A spin glass with unequal bonds on the square tube, repeating every 20 sites

The infinite square tube consists of the integer points (x, y, z) with y and z each 0 or 1, with metric R² = x² + y² + z². Spins σ = ±1 have H = −Σ J σσ′, with bonds on the pairs at R² = 1. The couplings have period (5,0,0). A cell's sites are a (0,0,0), b (1,0,0), c (2,0,0), d (3,0,0), e (4,0,0), f (0,1,0), g (1,1,0), h (2,1,0), i (3,1,0), j (4,1,0), k (0,0,1), l (1,0,1), m (2,0,1), n (3,0,1), o (4,0,1), p (0,1,1), q (1,1,1), r (2,1,1), s (3,1,1), t (4,1,1). Two letters name a bond, which may cross into the next cell. Unless listed, J = 1.

Sample 1: J = −1 on bc, de, ej, fj, fp, jt, mn, st; J = −2 on gq, hr, lq; J = 2 on af, cm, di, fg, hi, ij, kp, pt; J = −3 on dn; J = 3 on ak, mr, ns, rs.
Sample 2: J = −1 on lm, lq, mr; J = 2 on ak, bg, fg, fp, no, ns; J = −3 on ae, pq; J = 3 on bc, cd, gh, ij, ot, pt.
Sample 3: J = −1 on ae; J = −2 on cd, eo, lm; J = 2 on ak, bc, de, fp, ko, qr; J = −3 on bl, ch, cm, is, lq, ns; J = 3 on ej, jt, mn, ot, pq, rs, st.
Sample 4: J = −1 on bl, eo, hi; J = −2 on is, no, ns, rs; J = 2 on de, ej, fg, kl, lm, pq; J = −3 on kp; J = 3 on ae, af, ak, bg, cd, di, gh, jt, mr, ot.

Bound each sample's ground-state energy per cell, E₀, over all configurations of the infinite lattice.

Per cell, E = −S + 2W, where S is the sum of the strengths |J|, and W is that sum over the broken (positive) terms. A loop with a negative product of J is frustrated: it must break a bond. If such loops are weighted so that those through each term add to at most its strength, their total weight is at most W. Those tried here repeat no letter, and loops must close in the infinite lattice.

Sample 1 has S = 61. Its shortest candidates have 4 terms (afpk, bchg, bcml, chrm, disn, fjtp, hisr, klqp, lmrq, mnsr, nots), and the best weights give W ≥ 7. Breaking ch, fp, is, kl, lm, mn, no in every cell would pay for these, but gives afgqpk no break. Allowing up to 6 terms (61 candidates) gives 8.
The certificate puts weight 1 on afpk, bchg, disn, klqp, lmrq, mnsr, nots, cdihrm. So E₀ ≥ −61 + 2·8 = −45.
Setting σ = +1 only on c, e, m, n, o, q, r, s, t, and reversing all spins with each step of (5,0,0), breaks cd, ch, fp, is, lm, mn, pq, st, so W = 8 and E₀ = −45. The shortest loops proved 88% of W. A ground state can break terms with spare strength only at zero density, and here these are ab, ae, af, ak, bl, cm, de, dn, ej, eo, fg, fj, gq, hi, hr, ij, jt, ko, pt, rs.

Sample 2 has S = 62. Its shortest candidates have 4 terms (aejf, aeok, bcml, bgql, chrm, fgqp, lmrq, mnsr), and the best weights give W ≥ 5. Breaking af, bl, eo, gq, mr in every cell would pay for these, but gives abgfje no break. Allowing up to 6 terms (50 candidates) gives 7.
The certificate puts weight 1 on aeok, bcml, fgqp, mnsr, aejtpk, aedijf, fghrqp. So E₀ ≥ −62 + 2·7 = −48.
Setting σ = +1 only on m, q breaks ae, cm, gq, mn, qr, so W = 7 and E₀ = −48. The shortest loops proved 71% of W. Strength is spare on ab, bc, bg, cd, ch, dn, gh, hi, ij, is, kl, lq, no, ns, ot, pq, pt, st.

Sample 3 has S = 75. Its shortest candidates have 4 terms (ablk, aejf, bchg, bcml, deon, ejto, hisr, ijts, klqp, mnsr, nots), and the best weights give W ≥ 10. Breaking ae, bc, eo, hi, ij, kl, mr, no in every cell would pay for these, but gives chrsnm no break. Allowing up to 6 terms (65 candidates) gives 11.
The certificate puts weight 2 on ejto; 1 on aejf, bcml, bchg, hisr, ijts, klqp, mnsr, nots, lmnsrq. So E₀ ≥ −75 + 2·11 = −53.
Setting σ = +1 only on d, e, h, i, j, l, m, n breaks fj, gh, hr, jt, kl, lm, mr, no, so W = 11 and E₀ = −53. The shortest loops proved 91% of W. Strength is spare on ab, ak, bl, cd, ch, cm, de, di, dn, fg, fp, gq, is, ko, lq, mn, pq, pt, qr, st.

Sample 4 has S = 72. Its shortest candidates have 4 terms (ablk, aeok, afpk, bcml, bgql, cdih, ejto, hisr, ijts, klqp, kotp), and the best weights give W ≥ 7. Breaking bl, eo, fp, hi, ij, lq, pt in every cell would pay for these, but gives afgqpk no break. Allowing up to 6 terms (59 candidates) gives 9.
The certificate puts weight 1 on afpk, bcml, cdih, ejto, klqp, aednok, dejtsi, ijtons, klmrqp. So E₀ ≥ −72 + 2·9 = −54.
Setting σ = +1 only on o, p, s, t breaks bl, fp, hi, jt, ko, pq, so W = 9 and E₀ = −54. The shortest loops proved 78% of W. Strength is spare on ab, ae, af, ak, bg, cd, di, fg, fj, gh, gq, hr, mn, mr, ns, ot, pt, rs.

All this took 3 s.